How many bosons? The ground state of the Bose–Hubbard model on a tetrahedron

The bonds ⟨ij⟩ are 1–2, 1–3, 1–4, 2–3, 2–4, 3–4. Any number N of bosons have H = −Σ t(bᵢ†bⱼ + bⱼ†bᵢ) + Σ U nᵢ(nᵢ − 1)/2 − μN. Enclose the lowest eigenvalue E₀ for
  (a) t = 2; U = 8; μ = −5
  (b) t = 1; U = 8; μ = −2

Bounds are rounded outwards (lower ones down, upper ones up).

(a) For positive ψ and no positive off-diagonal element, the least ratio Hψ/ψ is a lower bound (Barta). For one boson, the hopping maps (1, 1, 1, 1) to (−6, −6, −6, −6), so it gives each boson at least −6. The energy is thus at least −N plus 8 times the number of pairs that share a site when the bosons are spread evenly. For N = 0, 1, 2, … that is 0, −1, −2, −3, −4, 3, 10, 17, and this convex bound rises from there. Within each sector below, H is written without −μN, and E(N) is its lowest level.

Take N = 4. Use the symmetric wavefunction ψ of the N positions, labelled by the sites' occupations. A hop from a site with n bosons then carries a factor n. No off-diagonal element is positive, so by Perron–Frobenius some ground state is nonnegative and has every symmetry. Up to the site permutations (1 2 3 4) and (1 2), the amplitudes (with their weights) are ψ₁ on 4000 (4), ψ₂ on 3100 (48), ψ₃ on 2200 (36), ψ₄ on 2110 (144), ψ₅ on 1111 (24). The weight w counts the configurations that share an amplitude, times N!/Π nᵢ!. H is symmetric for the squared norm Σ wψ², and ⟨H⟩ = Σ wψ(Hψ)/Σ wψ². On the amplitudes, H acts as
  (Hψ)₁ = 48ψ₁ − 24ψ₂
  (Hψ)₂ = −2ψ₁ + 20ψ₂ − 6ψ₃ − 12ψ₄
  (Hψ)₃ = −8ψ₂ + 16ψ₃ − 16ψ₄
  (Hψ)₄ = −4ψ₂ − 4ψ₃ − 4ψ₄ − 4ψ₅
  (Hψ)₅ = −24ψ₄
ψ = (5, 11, 15, 23, 37) gives Hψ = (−24, −156, −216, −344, −552), with ratios of about −4.8, −14.18, −14.4, −14.96, −14.92. The least gives E(4) ≥ −344/23 ≥ −14.9566, and ⟨H⟩ = (−480 − 82368 − 116640 − 1139328 − 490176)/(100 + 5808 + 8100 + 76176 + 32856) ≤ −14.8650. With μ that is [5.0434, 5.1350].

Take N = 3. The amplitudes (with their weights) are ψ₁ on 3000 (4), ψ₂ on 2100 (36), ψ₃ on 1110 (24). Now
  (Hψ)₁ = 24ψ₁ − 18ψ₂
  (Hψ)₂ = −2ψ₁ − 8ψ₃
  (Hψ)₃ = −12ψ₂ − 6ψ₃
ψ = (7, 14, 22) gives Hψ = (−84, −190, −300), with ratios of about −12, −13.57, −13.64. The least gives E(3) ≥ −150/11 ≥ −13.6364, and ⟨H⟩ = (−2352 − 95760 − 158400)/(196 + 7056 + 11616) ≤ −13.5950. With μ that is [1.3636, 1.4050].

Take N = 2. The amplitudes (with their weights) are ψ₁ on 2000 (4), ψ₂ on 1100 (12). Now
  (Hψ)₁ = 8ψ₁ − 12ψ₂
  (Hψ)₂ = −4ψ₁ − 8ψ₂
ψ = (11, 17) gives Hψ = (−116, −180), with ratios of about −10.55, −10.59. The least gives E(2) ≥ −180/17 ≥ −10.5883, and ⟨H⟩ = (−5104 − 36720)/(484 + 3468) = −2614/247 ≤ −10.5829. With μ that is [−0.5883, −0.5829].

Take N = 1. The amplitudes (with their weights) are ψ₁ on 1000 (4). Now
  (Hψ)₁ = −6ψ₁
ψ = (1) gives Hψ = (−6), and the ratios are all equal, so E(1) = −6. With μ that is [−1, −1].

Every untreated N is above −1 by the first list. Comparing the intervals, the ground state has N = 1. The bounds meet, so E₀ = −1.

(b) For one boson, the hopping maps (1, 1, 1, 1) to (−3, −3, −3, −3), so it gives each boson at least −3. The energy is thus at least −N plus 8 times the number of pairs that share a site when the bosons are spread evenly. For N = 0, 1, 2, … that is 0, −1, −2, −3, −4, 3, 10, 17, and this convex bound rises from there.

Take N = 4. Up to the site permutations (1 2 3 4) and (1 2), the amplitudes (with their weights) are ψ₁ on 4000 (4), ψ₂ on 3100 (48), ψ₃ on 2200 (36), ψ₄ on 2110 (144), ψ₅ on 1111 (24). Now
  (Hψ)₁ = 48ψ₁ − 12ψ₂
  (Hψ)₂ = −ψ₁ + 22ψ₂ − 3ψ₃ − 6ψ₄
  (Hψ)₃ = −4ψ₂ + 16ψ₃ − 8ψ₄
  (Hψ)₄ = −2ψ₂ − 2ψ₃ + 2ψ₄ − 2ψ₅
  (Hψ)₅ = −12ψ₄
ψ = (1, 4, 7, 14, 36) gives Hψ = (0, −18, −16, −66, −168), with ratios of about 0, −4.5, −2.29, −4.71, −4.67. The least gives E(4) ≥ −33/7 ≥ −4.7143, and ⟨H⟩ = (−3456 − 4032 − 133056 − 145152)/(4 + 768 + 1764 + 28224 + 31104) ≤ −4.6181. With μ that is [3.2857, 3.3819].

Take N = 3. The amplitudes (with their weights) are ψ₁ on 3000 (4), ψ₂ on 2100 (36), ψ₃ on 1110 (24). Now
  (Hψ)₁ = 24ψ₁ − 9ψ₂
  (Hψ)₂ = −ψ₁ + 4ψ₂ − 4ψ₃
  (Hψ)₃ = −6ψ₂ − 3ψ₃
ψ = (5, 16, 37) gives Hψ = (−24, −89, −207), with ratios of about −4.8, −5.56, −5.59. The least gives E(3) ≥ −207/37 ≥ −5.5946, and ⟨H⟩ = (−480 − 51264 − 183816)/(100 + 9216 + 32856) = −4530/811 ≤ −5.5856. With μ that is [0.4054, 0.4144].

Take N = 2. The amplitudes (with their weights) are ψ₁ on 2000 (4), ψ₂ on 1100 (12). Now
  (Hψ)₁ = 8ψ₁ − 6ψ₂
  (Hψ)₂ = −2ψ₁ − 4ψ₂
ψ = (13, 28) gives Hψ = (−64, −138), with ratios of about −4.92, −4.93. The least gives E(2) ≥ −69/14 ≥ −4.9286, and ⟨H⟩ = (−3328 − 46368)/(676 + 9408) ≤ −4.9282. With μ that is [−0.9286, −0.9282].

Take N = 1. The amplitudes (with their weights) are ψ₁ on 1000 (4). Now
  (Hψ)₁ = −3ψ₁
ψ = (1) gives Hψ = (−3), and the ratios are all equal, so E(1) = −3. With μ that is [−1, −1].

Every untreated N is above −1 by the first list. Comparing the intervals, the ground state has N = 1. The bounds meet, so E₀ = −1.